Bounds on the charge gap of 2,2′-bipyrrole in the Pariser–Parr–Pople model

The molecule is C₈H₈N₂, with the SMILES c1c[nH]c(-c2ccc[nH]2)c1. Its 10 heavy atoms, numbered in that order, have one π orbital each, and the 11 bonds are 1–2–…–9, 1–10, 4–10 and 5–9. The Hamiltonian is H = −t Σ hᵢⱼ + Σ εᵢnᵢ + U Σ nᵢ↑nᵢ↓ + Σ Vᵢⱼ(nᵢ − zᵢ)(nⱼ − zⱼ), where hᵢⱼ = Σσ (c†ᵢσ cⱼσ + h.c.) hops along a bond. Here t = 2.4 eV and U = 11.26 eV. The site energy εᵢ is −10 eV on nitrogens 3 and 9, and 0 elsewhere. The core charge zᵢ is 2 on atoms 3 and 9, and 1 elsewhere. The geometry is idealized as flat, with bonds of 1.4 Å, regular rings and radial bonds from the rings; 3–4–5–6 is trans. The last sum has each pair of atoms once. At r Å apart, Vᵢⱼ is Ohno's form U/√(1 + (Ur/14.4)²) rounded to 0.01 eV, which at the shortest distances gives 7.59 eV at 1.40 Å, 5.54 eV at 2.265 Å and 5.14 eV at 2.49 Å.

E(N) is the lowest energy of this finite lattice model with N π electrons and any spin. We bound Δ = E(13) + E(11) − 2E(12), the model's ionization energy less its electron affinity.

Bounds are rounded outwards (lower ones down, upper ones up). Differences and percentages come from the printed numbers.

The Hückel levels are −11.246, −11.009, −3.913, −3.375, −2.400, −0.806, 1.461, 2.981, 3.698 and 4.609 eV, so 12 free electrons close a shell below a gap of 2.267 eV. Atom by atom, the frontier orbitals are (0.19, 0.46, −0.04, −0.32, 0.32, 0.39, −0.19, −0.46, 0.04, −0.39) at −0.806 eV and (0.11, −0.45, 0.16, −0.34, −0.34, 0.38, 0.11, −0.45, 0.16, 0.38) at 1.461 eV. The interaction alone is least for occupations such as 1202211200, 1202211201 and 2202211201, with 11, 12 and 13 electrons.

energy | N = 11 | N = 12 | N = 13 | second difference
free electrons | −64.692 | −65.498 | −64.037 | 2.267
least interaction energy | −5.65 | −2.73 | 10.86 | 10.67
best determinant found (upper bounds) | −41.405 | −39.138 | −28.073 | 8.798
Lanczos vector (upper bounds) | −42.413 | −40.224 | −28.949 | 9.086

The Lanczos vectors have spins 1/2, 0 and 1/2. To prove Δ > 0, lower bounds on E(11) and E(13) must add up to more than 2×(−40.224) = −80.448 eV. For each N we minimize ⟨H⟩ over moments for which ⟨A†B⟩ is a positive semidefinite matrix and ⟨A†(Σnᵢ − N)⟩ = 0, averaging over the symmetry (1↔7, 2↔8, 3↔9, 4↔5, 6↔10), and verify the dual solution in interval arithmetic. For N = 11 and 13 every multiplet has a member with total Sᶻ = ½, so that is fixed too. Rung 0 draws A and B from 1, cᵢσ, nᵢ, nᵢ↑nᵢ↓, cᵢ↑cᵢ↓ and the spins Sᵢ, and each later rung adds a family, all together with adjoints, spin-rotated images and i ↔ j.

rung | added | most moments | seconds | E(11) ≥ | E(12) ≥ | E(13) ≥ | Δ ≥ | Δ ≤
0 | – | 325 | 0.4 | −50.155 | −47.124 | −35.172 | −4.879 | 22.886
1 | nᵢ↓cᵢ↑ on the 10 atoms | 465 | 0.8 | −46.650 | −43.985 | −32.952 | 0.846 | 16.608
2 | c†ᵢσ cⱼσ′ and cᵢσ cⱼσ′ on the 11 bonds | 1355 | 9.1 | −44.101 | −41.162 | −30.074 | 6.273 | 10.962
3 | Sᶻᵢcⱼ↑ + S⁻ᵢcⱼ↓ on the 11 bonds | 1881 | 13 | −43.796 | −40.974 | −29.926 | 6.726 | 10.586
4 | nᵢcⱼ↑ on the 11 bonds | 2763 | 39 | −43.384 | −40.637 | −29.593 | 7.471 | 9.912
5 | c†ⱼ↓cᵢ↑cᵢ↓ on the 11 bonds | 3959 | 89 | −43.245 | −40.525 | −29.481 | 7.722 | 9.688

Rung 1 is the first to prove Δ > 0. By the last, 12 electrons are favoured over both 11 and 13 for every chemical potential between −40.224 + 43.245 = 3.021 and −29.481 + 40.224 = 10.743 eV. From rung 2 on, the interaction provably widens the free gap of 2.267 eV. The last brackets on the three energies are 0.832, 0.301 and 0.532 eV wide, which makes that on Δ 1.966 eV wide, or 22% of the trial states' |Δ|.

Rung 4 gives these bounds when it is told less about the sector.

rung 4 with | E(11) ≥ | E(12) ≥ | E(13) ≥ | Δ ≥ | Δ ≤
no condition on Sᶻ | −43.702 | −40.637 | −29.878 | 6.868 | 9.912
only ⟨Σnᵢ⟩ = N | −43.703 | −40.637 | −29.878 | 6.867 | 9.912

These are some of the last rung's uncertified moments, with the symmetry-averaged trial states' in brackets.

moment | N = 11 | N = 12 | N = 13
⟨n₁⟩ | 0.984 (1.015) | 1.065 (1.069) | 1.128 (1.106)
⟨n₂⟩ | 1.014 (0.979) | 1.190 (1.187) | 1.355 (1.355)
⟨n₃⟩ | 1.442 (1.476) | 1.514 (1.515) | 1.632 (1.638)
⟨n₄⟩ | 1.096 (1.076) | 1.159 (1.160) | 1.208 (1.199)
⟨n₆⟩ | 0.965 (0.955) | 1.072 (1.070) | 1.177 (1.202)
Σ⟨nᵢ↑nᵢ↓⟩ | 2.577 (2.700) | 3.242 (3.287) | 3.892 (3.979)